Is there a bond in the 1sσ state of an electron and the charges 1 and 0.5?

An electron in ℝ³ has H = −½Δ − 1/r_A − 0.5/r_B in atomic units, with A and B fixed R apart. In ξ = (r_A+r_B)/R and η = (r_B−r_A)/R, the level that becomes 1s in the united atom, 1sσ, has axial angular momentum m = 0, no node in ξ and no node in η. With its energy E(R), does W = E + 0.5/R have a well, or dip under its limit at infinite R?

Bounds are rounded outwards (lower ones down, upper ones up), with the well's depth and R²E rounded down, distances after "good to" up, and chords' coefficients to the nearest. The percentage comes from the printed numbers.

At large R, 1sσ becomes A's n = 1 parabolic state with n₁ = 0, n₂ = 0, at −1/2. There W ≈ −1/2 − 9/(16R⁴) (uncertified), which attracts at long range through the induced dipole.

With E = −2p²/R², 2r_Ar_B(H−E) is the sum of X = −∂(ξ²−1)∂ + p²(ξ²−1) − 1.5Rξ on ξ > 1 and Y = −∂(1−η²)∂ + p²(1−η²) − 0.5Rη on |η| < 1. X's lowest eigenvalue α and Y's lowest β grow with p and cancel at the level, so 1sσ lies above a trial energy exactly when α + β > 0 there. On Laguerre and Legendre series, X and Y are diagonal plus a sum of squares. Dropping the squares beyond a cut gives exact floors under α and β, and zeroing the coefficients beyond it gives ceilings.
An uncertified scan of the curve suggests three distances, and their energies the trial value W = −0.509, where p² = 0.25R + 0.2545R²:
R = 2, p² ≈ 1.5180: α ≥ −0.761 and β ≥ 0.763, so α + β ≥ 0.002.
R = 2.5, p² ≈ 2.2156: α ≤ −1.0418 and β ≤ 1.0396, so α + β ≤ −0.0022.
R = 3, p² ≈ 3.0405: α ≥ −1.314 and β ≥ 1.323, so α + β ≥ 0.009.
So W is under −0.509 at 2.5 but above it at 2 and 3, and has a minimum between. Shorter cuts at N Laguerre and L Legendre terms show how many that takes:
N | L | W(2) ≥ | W(2.5) ≤ | W(3) ≥ | well? | time
2 | 2 | −1.0013 | −0.4830 | −1.1760 | undecided | 7 ms
2 | 4 | −0.5102 | −0.5093 | −0.5160 | undecided | 6 ms
2 | 6 | −0.5085 | −0.5094 | −0.5074 | yes | 6 ms
3 | 6 | −0.5084 | −0.5094 | −0.5073 | yes | 6 ms

Closer triples narrow it. W(2.3) is at least 0.00015 under W(2.2) and 7.3×10⁻⁵ under W(2.4). W(2.32) is at least 1.1×10⁻⁶ under W(2.3) and 7.3×10⁻⁶ under W(2.34). W(2.312) is at least 6.6×10⁻⁸ under W(2.31) and 1.9×10⁻⁸ under W(2.314). So a minimum lies within 0.002 of 2.312, where W ≤ −0.5098.

Here are more enclosures along 1sσ. The kinetic energy T, and W's slope, which the virial theorem gives as −(W+T)/R from unrounded values, are uncertified.
R | E | W + 1/2 | T | slope
1.4 | [−0.8415, −0.8414] | [0.0156, 0.0158] | 0.609 | −0.089
1.9 | [−0.77011, −0.77010] | [−0.00696, −0.00694] | 0.539 | −0.017
2.3 | [−0.72720, −0.72719] | [−0.00981, −0.00979] | 0.510 | −0.0003
2.9 | [−0.68014, −0.68013] | [−0.00773, −0.00771] | 0.493 | 0.0052
3.7 | [−0.63916, −0.63915] | [−0.00403, −0.00401] | 0.491 | 0.0036
5.8 | [−0.58684, −0.58683] | [−0.00064, −0.00062] | 0.498 | 0.00049
8 | [−0.56266, −0.56265] | [−0.00016, −0.00015] | 0.500 | 8×10⁻⁵

To cover the gaps between these points, note that the product RE falls as R grows, with slope −T. So a floor under E at R keeps W ≥ −0.518 inwards as far as (RE + 0.5)/(−0.518):
E(8) ≥ −0.563 gives RW ≥ −4.004, good to 7.73.
E(7.73) ≥ −0.565 gives RW ≥ −3.86745, good to 7.47.
E(7.47) ≥ −0.568 gives RW ≥ −3.74296, good to 7.23.
E(7.23) ≥ −0.57 gives RW ≥ −3.6211, good to 7.
E(7) ≥ −0.572 gives RW ≥ −3.504, good to 6.77.
E(6.77) ≥ −0.575 gives RW ≥ −3.39275, good to 6.55.
E(6.55) ≥ −0.577 gives RW ≥ −3.27935, good to 6.34.
E(6.34) ≥ −0.58 gives RW ≥ −3.1772, good to 6.14.
E(6.14) ≥ −0.582 gives RW ≥ −3.07348, good to 5.94.
E(5.94) ≥ −0.585 gives RW ≥ −2.9749, good to 5.75.
In all, 77 steps reach 0, the shortest 0.035 long at R = 2.27. W ≥ −0.5115 takes 184 steps (0.8 s). W ≥ −0.5101 takes 430 steps (2.0 s).

As the lowest level of its symmetry, 1sσ also has a concave R²E, since in lengths scaled by R it is the minimum of expectation values that are linear in R. So its chords are floors. W ≥ −0.5115 takes 16 chords, among them (coefficients rounded)
2 to 2.2: R²E from −3.0334 to −3.5668, so W ≥ 2.3006/R² − 2.167/R ≥ −0.51029
2.2 to 2.3: R²E from −3.5668 to −3.847, so W ≥ 2.5976/R² − 2.302/R ≥ −0.51001
2.3 to 2.5: R²E from −3.847 to −4.435, so W ≥ 2.915/R² − 2.44/R ≥ −0.51061
2.5 to 2.7: R²E from −4.435 to −5.059, so W ≥ 3.365/R² − 2.62/R ≥ −0.50999
2.7 to 3: R²E from −5.059 to −6.065, so W ≥ 3.995/R² − 2.85333/R ≥ −0.50949
The closer floor −0.50983 takes 25 chords.

So the least W for R ≤ 8 is in [−0.50983, −0.5098], a gap of 0.31% of the depth 0.00980 that comes next. 1sσ is bound by at least 0.00980 hartree (0.26 eV) against −1/2. Multiplying both charges by t, at R/t, multiplies E by t² and the repulsion by t³, so it stays bound for t < 1 + 0.00980×2.312/0.5, which is at least 1.045.